Three charges in a plane, odd under reflection: a moment bootstrap for the energy, and which identities to add

Particles 1, 2 and 3 move in the xy plane with masses 1, 1 and 0.2 and charges −1, −1 and 2, and their centre of mass is at rest. The distances of 1 and 2 from 3 are a and b, and from each other u. Throughout, ∇² stands for Σ∇ᵢ²/mᵢ and ∇f·∇g for Σ∇ᵢf·∇ᵢg/mᵢ, summed over the moving particles. E is the lowest level with orbital angular momentum 0 whose spatial wave function is odd under y → −y. In units with ħ = 1, in which the Coulomb energy of unit charges at unit distance is 1,
  H = −∇²/2 + V, with V = −2/a − 2/b + 1/u.
A large variational calculation gives E ≈ −0.232589 (computed), and the continuum for this symmetry starts at −4/27 (the symmetry rules out s orbitals). The task is to prove a lower bound without a basis set.

The configurations are |a − b| ≤ u ≤ a + b. The cosines of the triangle's angles at 1, 2 and 3 are c₁ = (a² + u² − b²)/(2au), c₂ = (b² + u² − a²)/(2bu) and c = (a² + b² − u²)/(2ab). The Cartesian coordinates x₁, y₁, x₂, y₂ are measured from 3. The lowest state is unique and has no nodes beyond those that its symmetry forces, so it is χ times a function of a, b and u that is symmetric in a and b, where χ = x₁y₂ − y₁x₂. As ∇²χ = 0, ∇²(χf) = χΔf, where Δf = ∇²f + 2∇χ·∇f/χ. Then
  |∇a|² = 6, |∇b|² = 6, |∇u|² = 2, ∇a·∇b = 5c, ∇a·∇u = c₁, ∇b·∇u = c₂, Δa = 18/a, Δb = 18/b, Δu = 6/u.

Let ψ be the lowest state, ⟨X⟩ the mean of X with weight |ψ|², and g = ∇ ln(ψ/χ). For any function f, ⟨f(H − E)⟩ = 0, which after integrating by parts reads
  ⟨f|g|²/2 + f(V − E) − Δf/4⟩ = 0.
For any vector field Y, integrating by parts gives
  ⟨Y·g + div Y/2⟩ = 0,
where div includes the weight |χ|², so that div(h∇v) = ∇h·∇v + hΔv. Here Y and ∇f must stay bounded near the charges, have no jumps, and grow at most like a power, so that no boundary term is left. The bootstrap keeps a few of these identities, forgets that they come from a wave function, and allows any probability distribution of the configuration and of g that satisfies them. The bound is the lowest energy of any allowed distribution. An identity that this distribution already satisfies can't improve it alone. One that it violates may not either, if other distributions tie with it. To prove a bound, add the identities with multipliers, so that f and Y become sums, and κ multiplies the virial theorem, ⟨|g|²/2 − V′/2⟩ = 0, where V′ is the derivative of V with respect to a dilation, which multiplies each term by its degree in length. Completing the square in g gives
  ⟨f(V − E) − κV′/2 − Δf/4 + div Y/2 − |Y|²/(2(f + κ))⟩ ≤ 0, provided that f ≥ 0 and f + κ ≥ 0.
So if the function in these brackets is nowhere negative with E₀ in place of E, then (E − E₀)⟨f⟩ ≥ 0, and E ≥ E₀. “Proved” means that this was verified rigorously for all configurations by Bernstein subdivision. Proved bounds are rounded down, and the gaps and their percentages come from the bounds and E as printed. Limits are for ε → 0⁺, and a vanishing probability can still add to a mean that is large there. The distributions are rounded, so they meet even the kept identities only to within about 3% of their terms.

Each round scans a list of 25 simple identities for single additions, taking each f with its matching Y. It also looks for groups, by adding all the identities up to some degree and, if they gain, dropping the least useful in turn. It sets aside additions that gain too little, are numerically doubtful, or would bring more than 8 new identities or 20 in all. Of the rest it keeps the one with the largest estimate of ln(old gap/new gap)/(n + 1), even if another has a better bound. Here n is the number of identities added, and the gap is to the computed E. Any other additions shown are picked afterwards, and only if their bounds are worse and don't nearly tie. The tests on the distributions also come afterwards, and play no part in the choice.

Start with (1) and (2):
  (1) f = 1: ⟨|g|²⟩/2 − 2⟨1/a⟩ − 2⟨1/b⟩ + ⟨1/u⟩ − E = 0.
  (2) Y = ∇a + ∇b: ⟨∇a·g⟩ + ⟨∇b·g⟩ + 9⟨1/a⟩ + 9⟨1/b⟩ = 0.
With f = 1 and Y = 0.223∇a + 0.223∇b, E ≥ −0.55 is proved, which leaves a gap of 0.32 to the computed E.
The allowed distribution with the lowest energy is about this one (computed), which no wave function has:
  probability 1 at a = 1/ε + 10, b = 10, u = 1/ε (particle 1 far away, in line on the same side of 3), with g = −0.223∇a − 0.223∇b
  probability 0.44ε at a = 10 + ε, b = ε, u = 10 (particle 2 at 3, in line on the same side of 3), with g = −0.223∇a − 0.223∇b

Round 1. Some of the candidate identities, tested on this distribution with E = −0.55:
  (3) f = a + b: ⟨(a + b)|g|²⟩/2 − 9⟨1/a⟩/2 − 9⟨1/b⟩/2 − 4 − 2⟨a/b⟩ + ⟨a/u⟩ − 2⟨b/a⟩ + ⟨b/u⟩ − E⟨a + b⟩ = 0.
    Here the left side tends to +∞.
  (4) Y = a∇b + b∇a: ⟨b∇a·g⟩ + ⟨a∇b·g⟩ + 9⟨a/b⟩ + 9⟨b/a⟩ + 5⟨c⟩ = 0.
    Here the left side tends to −∞.
  (5) The virial theorem, from ⟨[H, G]⟩ = 0 for the generator G of dilations: ⟨|g|²⟩/2 − ⟨1/a⟩ − ⟨1/b⟩ + ⟨1/u⟩/2 = 0.
    Here the left side is 0.547 + 0 − 0.540 + 0 ≈ 0.007.
Adding identities to those kept so far would give (computed):
  (3) and (4): E ≥ −0.29
  (5): no gain (meaning under about 1% of what is left to gain)
Keep (3) and (4). With f = 1 + 0.174a + 0.174b and Y = (0.31 + 0.054b)∇a + (0.31 + 0.054a)∇b, E ≥ −0.293 is proved, which leaves a gap of 0.060.
The allowed distribution with the lowest energy is about this one (computed), which no wave function has:
  probability 0.53 at a = 14, b = 4.7, u = 9.3 (in line on the same side of 3), with g = −0.133∇a − 0.251∇b
  probability 0.47 at a = 4, b = 3.8, u = 4.9 (78° apart as seen from 3), with g = −0.219∇a − 0.223∇b
  probability 0.18ε² at a = 1/ε² + 1/ε, b = 1/ε, u = 1/ε² (both far away, in line on the same side of 3), with g = −0.31∇b
  probability 0.021ε² at a = ε + ε², b = ε², u = ε (both at 3, in line on the same side of 3), with g = −0.31∇a − 0.31∇b

Round 2. Some of the candidate identities, tested on this distribution with E = −0.293:
  (5) as above.
    Here the left side is 0.379 − 0.155 − 0.257 + 0.076 ≈ 0.043.
  (6) Y = u∇a + u∇b: ⟨u∇a·g⟩ + ⟨u∇b·g⟩ + ⟨c₁ + c₂⟩/2 + 9⟨u/a⟩ + 9⟨u/b⟩ = 0.
    Here the left side is −14.0 − 14.7 + 0.3 + 8.4 + 14.9 ≈ −5.1.
  (7) Y = ∇u: ⟨∇u·g⟩ + 3⟨1/u⟩ = 0.
    Here the left side is −0.068 + 0.459 ≈ 0.391.
  (8) f = u: ⟨u|g|²⟩/2 − 3⟨1/u⟩/2 + 1 − 2⟨u/a⟩ − 2⟨u/b⟩ − E⟨u⟩ = 0.
    Here the left side is 2.86 − 0.23 + 1.00 − 1.86 − 3.31 + 2.17 ≈ 0.63.
  (9) Y = a∇a + b∇b: ⟨a∇a·g⟩ + ⟨b∇b·g⟩ + 24 = 0.
    Here the left side is −18.4 − 8.2 + 24.0 ≈ −2.6.
  (10) Y = u∇u: ⟨u∇u·g⟩ + 4 = 0.
    Here the left side is −0.001 + 4.00 ≈ 4.00.
Adding identities to those kept so far would give (computed):
  (5): E ≥ −0.288
  (6): E ≥ −0.287
  (6), (7), (8), (9) and (10): E ≥ −0.246
  (7): E ≥ −0.273
Keep (6), (7), (8), (9) and (10). Leaving one of them out would give, for example (computed):
  (6), (7), (8) and (9) alone: E ≥ −0.262
  (6), (7), (8) and (10) alone: E ≥ −0.253
With f = 1 + 0.0187a + 0.0187b + 0.23u and Y = (0.26 − 0.02a + 0.0253b + 0.03u)∇a + (0.26 + 0.0253a − 0.02b + 0.03u)∇b + (0.065u − 0.2)∇u, E ≥ −0.2459 is proved, which leaves a gap of 0.013.

Round 3. Some of the candidate identities:
  (11) f = ab: ⟨ab|g|²⟩/2 − 9⟨a/b⟩/2 − 9⟨b/a⟩/2 − 2⟨a⟩ + ⟨ab/u⟩ − 2⟨b⟩ − 5⟨c⟩/2 − E⟨ab⟩ = 0.
  (12) Y = ab∇a + ab∇b: ⟨ab∇a·g⟩ + ⟨ab∇b·g⟩ + ⟨a(24 + 5c)⟩/2 + ⟨b(24 + 5c)⟩/2 = 0.
  (13) f = a² + b²: ⟨(a² + b²)|g|²⟩/2 − 24 − 2⟨a²/b⟩ + ⟨a²/u⟩ − 2⟨a⟩ − 2⟨b²/a⟩ + ⟨b²/u⟩ − 2⟨b⟩ − E⟨a² + b²⟩ = 0.
  (14) Y = a²∇b + b²∇a: ⟨b²∇a·g⟩ + ⟨a²∇b·g⟩ + 9⟨a²/b⟩ + 9⟨b²/a⟩ + 5⟨ac⟩ + 5⟨bc⟩ = 0.
  (15) Y = a∇u + b∇u: ⟨(a + b)∇u·g⟩ + ⟨c₁ + c₂⟩/2 + 3⟨a/u⟩ + 3⟨b/u⟩ = 0.
  (16) Y = a²∇a + b²∇b: ⟨a²∇a·g⟩ + ⟨b²∇b·g⟩ + 15⟨a⟩ + 15⟨b⟩ = 0.
Adding identities to those kept so far would give (computed):
  (5): E ≥ −0.2451
  (11) and (12): E ≥ −0.2414
  (15): E ≥ −0.2445
  (13), (14) and (16): E ≥ −0.2385
Keep (13), (14) and (16). Leaving one of them out would give, for example (computed):
  (13) and (14) alone: E ≥ −0.2388
With f = 1 + 0.0252a + 0.0252b + 0.127u + 0.00234a² + 0.00234b² and Y = (0.2452 − 0.008a + 0.023b + 0.011u + 0.00016a² + 0.00052b²)∇a + (0.2452 + 0.023a − 0.008b + 0.011u + 0.00052a² + 0.00016b²)∇b + (0.06u − 0.269)∇u, E ≥ −0.2387 is proved, which leaves a gap of 0.0061.
The allowed distribution with the lowest energy is about this one (computed), which no wave function has:
  probability 0.452 at a = 12, b = 12, u = 11.8 (59° apart as seen from 3), with g = −0.173∇a − 0.173∇b − 0.116∇u
  probability 0.43 at a = 7, b = 4.3, u = 7.2 (75° apart as seen from 3), with g = −0.163∇a − 0.203∇b − 0.0692∇u
  probability 0.062 at a = 4.8, b = 1.7, u = 3.1 (in line on the same side of 3), with g = −0.176∇a − 0.24∇b + 0.051∇u
  probability 0.056 at a = 18.5, b = 1.8, u = 20.3 (in line on opposite sides of 3), with g = −0.0854∇a − 0.216∇b − 0.194∇u
  probability 14ε⁴ at a = 1/ε² + 1/ε, b = 1/ε, u = 1/ε² (both far away, in line on the same side of 3), with g = −0.0684∇a − 0.222∇b
  probability 0.5ε³ at a = 1/ε + ε, b = ε, u = 1/ε (particle 2 at 3, particle 1 far away, in line on the same side of 3), with g = −0.0684∇a − 0.222∇b

Round 4. Some of the candidate identities, tested on this distribution with E = −0.2387:
  (17) Y = au∇b + bu∇a: ⟨bu∇a·g⟩ + ⟨au∇b·g⟩ + 9⟨au/b⟩ + 9⟨bu/a⟩ + ⟨ac₂⟩/2 + ⟨bc₁⟩/2 + 5⟨uc⟩ = 0.
    Here the left side is −116 − 178 + 208 + 67 + 2 + 2 + 13 ≈ −2.
  (15) as above.
    Here the left side is −6.74 + 0.53 + 3.07 + 2.27 ≈ −0.87.
  (12) as above.
    Here the left side is −118 − 122 + 124 + 98 ≈ −18.
  (5) as above.
    Here the left side is 0.284 − 0.115 − 0.205 + 0.060 ≈ 0.024.
Adding identities to those kept so far would give (computed):
  (17): no gain
  (15): E ≥ −0.2369
  (12): E ≥ −0.2380
  (5) and (15): E ≥ −0.2355
  (5): E ≥ −0.2366
Keep (5) and (15). With f = 1 + 0.0278a + 0.0278b + 0.158u + 0.00315a² + 0.00315b², Y = (0.3104 − 0.009a + 0.0265b + 0.015u + 0.0002a² + 0.0007b²)∇a + (0.3104 + 0.0265a − 0.009b + 0.015u + 0.0007a² + 0.0002b²)∇b + (−0.354 − 0.008a − 0.008b + 0.085u)∇u and κ = 0.6, E ≥ −0.2357 is proved, which leaves a gap of 0.0031.
The allowed distribution with the lowest energy is about this one (computed), which no wave function has:
  probability 0.78 at a = 11.4, b = 6.4, u = 11.7 (77° apart as seen from 3), with g = −0.136∇a − 0.185∇b − 0.111∇u
  probability 0.11 at a = 21.7, b = 12.3, u = 9.4 (in line on the same side of 3), with g = −0.131∇a − 0.213∇b − 0.029∇u
  probability 0.065 at a = 4.8, b = 1.6, u = 3.2 (in line on the same side of 3), with g = −0.154∇a − 0.206∇b + 0.056∇u
  probability 0.033 at a = 17.85, b = 1.85, u = 19.7 (in line on opposite sides of 3), with g = −0.0893∇a − 0.205∇b − 0.185∇u
  probability 0.012 at a = 2.8, b = 2.8, u = 4 (91° apart as seen from 3), with g = −0.175∇a − 0.175∇b + 0.024∇u
  probability 0.14ε³ at a = 1/ε + ε, b = ε, u = 1/ε (particle 2 at 3, particle 1 far away, in line on the same side of 3), with g = −0.063∇a − 0.222∇b
  probability 0.0025ε² at a = ε + ε², b = ε, u = ε² (both at 3, in line on the same side of 3), with g = −0.194∇a − 0.194∇b + 0.221∇u

Round 5. Some of the candidate identities, tested on this distribution with E = −0.2357:
  (18) f = u²: ⟨u²|g|²⟩/2 − 4 − 2⟨u²/a⟩ − 2⟨u²/b⟩ + ⟨u⟩ − E⟨u²⟩ = 0.
    Here the left side is 28.7 − 4.0 − 21.5 − 50.0 + 11.1 + 30.7 ≈ −5.0.
  (19) Y = u²∇a + u²∇b: ⟨u²∇a·g⟩ + ⟨u²∇b·g⟩ + 9⟨u²/a⟩ + 9⟨u²/b⟩ + ⟨u(c₁ + c₂)⟩ = 0.
    Here the left side is −136 − 172 + 97 + 225 + 12 ≈ 26.
  (20) Y = u²∇u: ⟨u²∇u·g⟩ + 5⟨u⟩ = 0.
    Here the left side is −50.5 + 55.3 ≈ 4.8.
  (21) Y = au∇u + bu∇u: ⟨(au + bu)∇u·g⟩ + 4⟨a⟩ + 4⟨b⟩ + ⟨u(c₁ + c₂)⟩/2 = 0.
    Here the left side is −71.9 + 48.9 + 26.2 + 6.0 ≈ 9.2.
  (22) Y = au∇a + bu∇b: ⟨au∇a·g⟩ + ⟨bu∇b·g⟩ + 24⟨u⟩ + ⟨ac₁⟩/2 + ⟨bc₂⟩/2 = 0.
    Here the left side is −158 − 102 + 266 + 5 + 0.1 ≈ 11.
  (23) f = au + bu: ⟨(au + bu)|g|²⟩/2 − ⟨c₁ + c₂⟩/2 − 3⟨a/u⟩/2 − 9⟨u/a⟩/2 − 3⟨b/u⟩/2 − 9⟨u/b⟩/2 + ⟨a⟩ − 2⟨au/b⟩ − 2⟨bu/a⟩ + ⟨b⟩ − 4⟨u⟩ − E⟨au + bu⟩ = 0.
    Here the left side is 49.5 − 0.5 − 1.7 − 4.3 − 0.9 − 9.0 + 12.2 − 50.3 − 11.8 + 6.5 − 44.3 + 50.0 ≈ −4.6.
  (17) as above.
    Here the left side is −90 − 192 + 226 + 53 + 0.4 + 3 + 14 ≈ 14.
Adding identities to those kept so far would give (computed):
  (18) and (19): E ≥ −0.23503
  (20): E ≥ −0.23495
  (21): E ≥ −0.23478
  (22): E ≥ −0.23539
  (17), (22) and (23): E ≥ −0.23496
Keep (21). With f = 1 + 0.0465a + 0.0465b + 0.1788u + 0.00515a² + 0.00515b², Y = (0.3612 − 0.005a + 0.0324b + 0.016u + 0.0003a² + 0.0012b²)∇a + (0.3612 + 0.0324a − 0.005b + 0.016u + 0.0012a² + 0.0003b²)∇b + (−0.3939 − 0.014a − 0.014b + 0.097u + 0.0006au + 0.0006bu)∇u and κ = 0.9, E ≥ −0.2349 is proved, which leaves a gap of 0.0023.
The allowed distribution with the lowest energy is about this one (computed), which no wave function has:
  probability 0.442 at a = 13.9, b = 8.7, u = 14.6 (77° apart as seen from 3), with g = −0.138∇a − 0.181∇b − 0.13∇u
  probability 0.32 at a = 6.8, b = 3.7, u = 7.5 (86° apart as seen from 3), with g = −0.148∇a − 0.184∇b − 0.0579∇u
  probability 0.16 at a = 12.1, b = 5.8, u = 6.3 (in line on the same side of 3), with g = −0.141∇a − 0.211∇b − 0.0072∇u
  probability 0.043 at a = 23, b = 12, u = 11 (in line on the same side of 3), with g = −0.128∇a − 0.212∇b − 0.046∇u
  probability 0.035 at a = 15.5, b = 1.5, u = 17 (in line on opposite sides of 3), with g = −0.0973∇a − 0.203∇b − 0.171∇u
  probability 2.8ε⁴ at a = 1/ε² + 1/ε, b = 1/ε, u = 1/ε² (both far away, in line on the same side of 3), with g = −0.058∇a − 0.233∇b − 0.117∇u

Round 6. Some of the candidate identities, tested on this distribution with E = −0.2349:
  (20) as above.
    Here the left side is −53.7 + 54.6 ≈ 0.9.
  (12) as above.
    Here the left side is −113 − 124 + 151 + 84 ≈ −2.
  (19) as above.
    Here the left side is −150 − 179 + 97 + 216 + 12 ≈ −4.
  (24) Y = a²∇u + b²∇u: ⟨(a² + b²)∇u·g⟩ + 3⟨a²/u⟩ + 3⟨b²/u⟩ + ⟨ac₁⟩ + ⟨bc₂⟩ = 0.
    Here the left side is −62.8 + 42.3 + 12.9 + 10.4 + 0.6 ≈ 3.4.
  (11) as above.
    Here the left side is 21.3 − 9.3 − 2.5 − 23.6 + 7.6 − 13.1 − 0.7 + 20.1 ≈ −0.2.
  (18) as above.
    Here the left side is 30.5 − 4.0 − 21.7 − 47.9 + 10.9 + 32.1 ≈ −0.1.
  (25) Y = ab∇u: ⟨ab∇u·g⟩ + 3⟨ab/u⟩ + ⟨ac₂⟩/2 + ⟨bc₁⟩/2 = 0.
    Here the left side is −26.1 + 22.9 + 0.4 + 2.8 ≈ 0.0.
Adding identities to those kept so far would give (computed):
  (20): no gain
  (12): no gain
  (18) and (19): E ≥ −0.23469
  (11), (12), (19), (24) and (25): E ≥ −0.23415
Keep (11), (12), (19), (24) and (25). Leaving one of them out would give, for example (computed):
  (11), (12), (19) and (24) alone: E ≥ −0.23423
  (11), (19), (24) and (25) alone: E ≥ −0.23463
With f = 1 + 0.0697a + 0.0697b + 0.1758u + 0.00538a² − 0.0066ab + 0.00538b², Y = (0.34295 + 0.00004a + 0.0325b + 0.0177u + 0.00048a² − 0.0014ab + 0.0014b² − 0.00017u²)∇a + (0.34295 + 0.0325a + 0.00004b + 0.0177u + 0.0014a² − 0.0014ab + 0.00048b² − 0.00017u²)∇b + (−0.3587 − 0.02a − 0.02b + 0.102u + 0.0009a² − 0.0006ab + 0.00003au + 0.0009b² + 0.00003bu)∇u and κ = 0.7, E ≥ −0.2342 is proved, which leaves a gap of 0.0016.

With 20 identities, the gap is 0.51% of the first one, and 1.9% of the binding energy.